A wire network of nine cells at flux 1/12 per square

· · · 1 ·
· · · 2 ·
3 4 5 6 7
· 8 9 · ·

Equal digits mark the unit squares of one cell, and thin wires follow the cells' outlines. With f = 1/12 flux quanta per square, bound the lowest eigenvalue λ of (−i d/ds − a)², where a is the vector potential along a wire and junctions are Kirchhoff. In a superconductor, λ sets the Little–Parks shift of Tc.

Bounds are rounded outwards (lower ones down, upper ones up). Percentages come from the printed bounds.

From the picture's lower left corner, the junctions are at A(3, 3), B(4, 3), C(1, 2), D(2, 2), E(3, 2), F(4, 2), G(1, 1), H(2, 1), I(3, 1), J(4, 1), K(2, 0). A ring of length P whose flux is δ from an integer costs at least (2πδ/P)². Share out each wire's kinetic energy among rings:

cells enclosed | wires | P | flux | level | share | share×level ≥
1 | AB AB′ | 4 | 1/12 | π²/576 | 1/2 | 0.0085
2 | AB AE BF EF | 4 | 1/12 | π²/576 | 1/5 | 0.0034
3 | CG CG′ | 4 | 1/12 | π²/576 | 2/5 | 0.0068
7 | FJ FJ′ | 4 | 1/12 | π²/576 | 2/5 | 0.0068
8 | GH GK HK | 4 | 1/12 | π²/576 | 1/10 | 0.0017
9 | HI HK IK | 4 | 1/12 | π²/576 | 3/10 | 0.0051
1, 2 | AB′ AE BF EF | 6 | 1/6 | π²/324 | 3/10 | 0.0091
3, 4 | CD CG′ DH GH | 6 | 1/6 | π²/324 | 3/10 | 0.0091
4, 8 | CD CG DH GK HK | 6 | 1/6 | π²/324 | 1/10 | 0.0030
6, 7 | EF EI FJ′ IJ | 6 | 1/6 | π²/324 | 3/10 | 0.0091
8, 9 | GH GK HI IK | 6 | 1/6 | π²/324 | 1/5 | 0.0060
2, 6, 7 | AB AE BF EI FJ′ IJ | 8 | 1/4 | π²/256 | 1/10 | 0.0038
3, 4, 5 | CD CG′ DE EI GH HI | 8 | 1/4 | π²/256 | 1/5 | 0.0077
5, 6, 7 | DE DH EF FJ′ HI IJ | 8 | 1/4 | π²/256 | 1/10 | 0.0038
5, 6, 9 | DE DH EF FJ HK IJ IK | 8 | 1/4 | π²/256 | 1/10 | 0.0038
5, 8, 9 | DE DH EI GH GK IK | 8 | 1/4 | π²/256 | 1/10 | 0.0038
3, 4, 5, 8 | CD CG′ DE EI GK HI HK | 10 | 1/3 | π²/225 | 1/10 | 0.0043
1, 2, 4, 5, 6, 8 | AB′ AE BF CD CG DE FJ GK HI HK IJ | 14 | 1/2 | π²/196 | 1/10 | 0.0050
1, 2, 5, 6, 7, 9 | AB′ AE BF DE DH FJ′ HK IJ IK | 14 | 1/2 | π²/196 | 1/10 | 0.0050
2, 4, 5, 6, 8, 9 | AB AE BF CD CG DE FJ GK IJ IK | 12 | 1/2 | π²/144 | 1/5 | 0.0137

No wire's shares may exceed 1 in all, and each wire collects share×level from every ring through it. The phase θ is for later.

wire | cells beside it | ℓ | θ = 2πf∫x dy | share used | cost per probability
AB | 1, 2 | 1 | 0 | 1 | 0.0085 + 0.0034 + 0.0038 + 0.0137 = 0.0294
AB′ | 1 | 3 | −π/6 | 1 | 0.0085 + 0.0091 + 0.0050 + 0.0050 = 0.0276
AE | 2 | 1 | −π/2 | 1 | 0.0034 + 0.0091 + 0.0038 + 0.0050 + 0.0050 + 0.0137 = 0.0400
BF | 2 | 1 | −2π/3 | 1 | 0.0034 + 0.0091 + 0.0038 + 0.0050 + 0.0050 + 0.0137 = 0.0400
CD | 4 | 1 | 0 | 1 | 0.0091 + 0.0030 + 0.0077 + 0.0043 + 0.0050 + 0.0137 = 0.0428
CG | 3, 4 | 1 | −π/6 | 4/5 | 0.0068 + 0.0030 + 0.0050 + 0.0137 = 0.0285
CG′ | 3 | 3 | 0 | 1 | 0.0068 + 0.0091 + 0.0077 + 0.0043 = 0.0279
DE | 5 | 1 | 0 | 1 | 0.0077 + 0.0038 + 0.0038 + 0.0038 + 0.0043 + 0.0050 + 0.0050 + 0.0137 = 0.0471
DH | 4, 5 | 1 | −π/3 | 4/5 | 0.0091 + 0.0030 + 0.0038 + 0.0038 + 0.0038 + 0.0050 = 0.0285
EF | 2, 6 | 1 | 0 | 1 | 0.0034 + 0.0091 + 0.0091 + 0.0038 + 0.0038 = 0.0292
EI | 5, 6 | 1 | −π/2 | 4/5 | 0.0091 + 0.0038 + 0.0077 + 0.0038 + 0.0043 = 0.0287
FJ | 6, 7 | 1 | −2π/3 | 4/5 | 0.0068 + 0.0038 + 0.0050 + 0.0137 = 0.0293
FJ′ | 7 | 3 | −5π/6 | 1 | 0.0068 + 0.0091 + 0.0038 + 0.0038 + 0.0050 = 0.0285
GH | 4, 8 | 1 | 0 | 9/10 | 0.0017 + 0.0091 + 0.0060 + 0.0077 + 0.0038 = 0.0283
GK | 8 | 2 | −π/6 | 9/10 | 0.0017 + 0.0030 + 0.0060 + 0.0038 + 0.0043 + 0.0050 + 0.0137 = 0.0375
HI | 5, 9 | 1 | 0 | 1 | 0.0051 + 0.0060 + 0.0077 + 0.0038 + 0.0043 + 0.0050 = 0.0319
HK | 8, 9 | 1 | −π/3 | 9/10 | 0.0017 + 0.0051 + 0.0030 + 0.0038 + 0.0043 + 0.0050 + 0.0050 = 0.0279
IJ | 6 | 1 | 0 | 1 | 0.0091 + 0.0038 + 0.0038 + 0.0038 + 0.0050 + 0.0050 + 0.0137 = 0.0442
IK | 9 | 2 | −π/2 | 1 | 0.0051 + 0.0060 + 0.0038 + 0.0038 + 0.0050 + 0.0137 = 0.0374

The cheapest wire bounds the whole, so λ ≥ 0.0276, set by AB′. From above, London's trial state has constant modulus. If its phase winds (0, 0, 0, 0, 0, 0, 0, 0, 0) times around the cells, its loop currents 2πj obey Kirchhoff's equations, with lengths as resistances and winding − flux as the source:

4j₁ − j₂ = −1/12
−j₁ + 4j₂ − j₆ = −1/12
4j₃ − j₄ = −1/12
−j₃ + 4j₄ − j₅ − j₈ = −1/12
−j₄ + 4j₅ − j₆ − j₉ = −1/12
−j₂ − j₅ + 4j₆ − j₇ = −1/12
−j₆ + 4j₇ = −1/12
−j₄ + 4j₈ − j₉ = −1/12
−j₅ − j₈ + 4j₉ = −1/12

Thus j ≈ (−0.0315, −0.0425, −0.0350, −0.0565, −0.0607, −0.0553, −0.0347, −0.0469, −0.0477), and Σj×(right side) ≈ 0.03423. Times 4π², over the total length 27, this gives λ ≤ 0.05005. The windings (0, 0, 0, 0, 0, 0, 0, 0, 1) give the next-lowest value, 0.3409.

Solving on each wire gives an exact count. The levels below k² number Σ⌊kℓ/π⌋ plus the negative pivots of the Hermitian matrix with diagonal Σ cot kℓ and off-diagonals −Σexp(iθ)/sin kℓ.

Here every kℓ is below π, so only the pivots count.

k | pivots, A to K | count
0.2225 | 10.1, 6.56, 10.1, 11.2, 12.7, 8.47, 7.90, 11.5, 10.5, 2.53, 0.0016 | 0
0.2226 | 10.1, 6.56, 10.1, 11.2, 12.7, 8.47, 7.89, 11.5, 10.5, 2.53, −0.0043 | 1

The count gives 0.049506 ≤ λ ≤ 0.049551. The rings reach 56% of that upper bound, and London's exceeds it by 1.0%.

The three methods at this and other fields:

flux f | rings' bound, best shares | λ | London's bound | windings
1/20 | 0.0105 | 0.0179 to 0.0180 | 0.0181 | (0, 0, 0, 0, 0, 0, 0, 0, 0)
1/12 | 0.0289 | 0.049506 to 0.049551 | 0.0501 | (0, 0, 0, 0, 0, 0, 0, 0, 0)
1/10 | 0.0405 | 0.0709 to 0.0710 | 0.0721 | (0, 0, 0, 0, 0, 0, 0, 0, 0)
1/5 | 0.118 | 0.229 to 0.230 | 0.289 | (0, 0, 0, 0, 0, 0, 0, 0, 0)
3/10 | 0.145 | 0.367 to 0.368 | 0.477 | (0, 0, 0, 1, 0, 1, 0, 0, 0)
2/5 | 0.207 | 0.464 to 0.465 | 0.565 | (0, 0, 0, 1, 0, 1, 0, 0, 1)
1/2 | 0.323 | 0.474 to 0.475 | 0.565 | (0, 1, 1, 0, 1, 0, 1, 1, 0)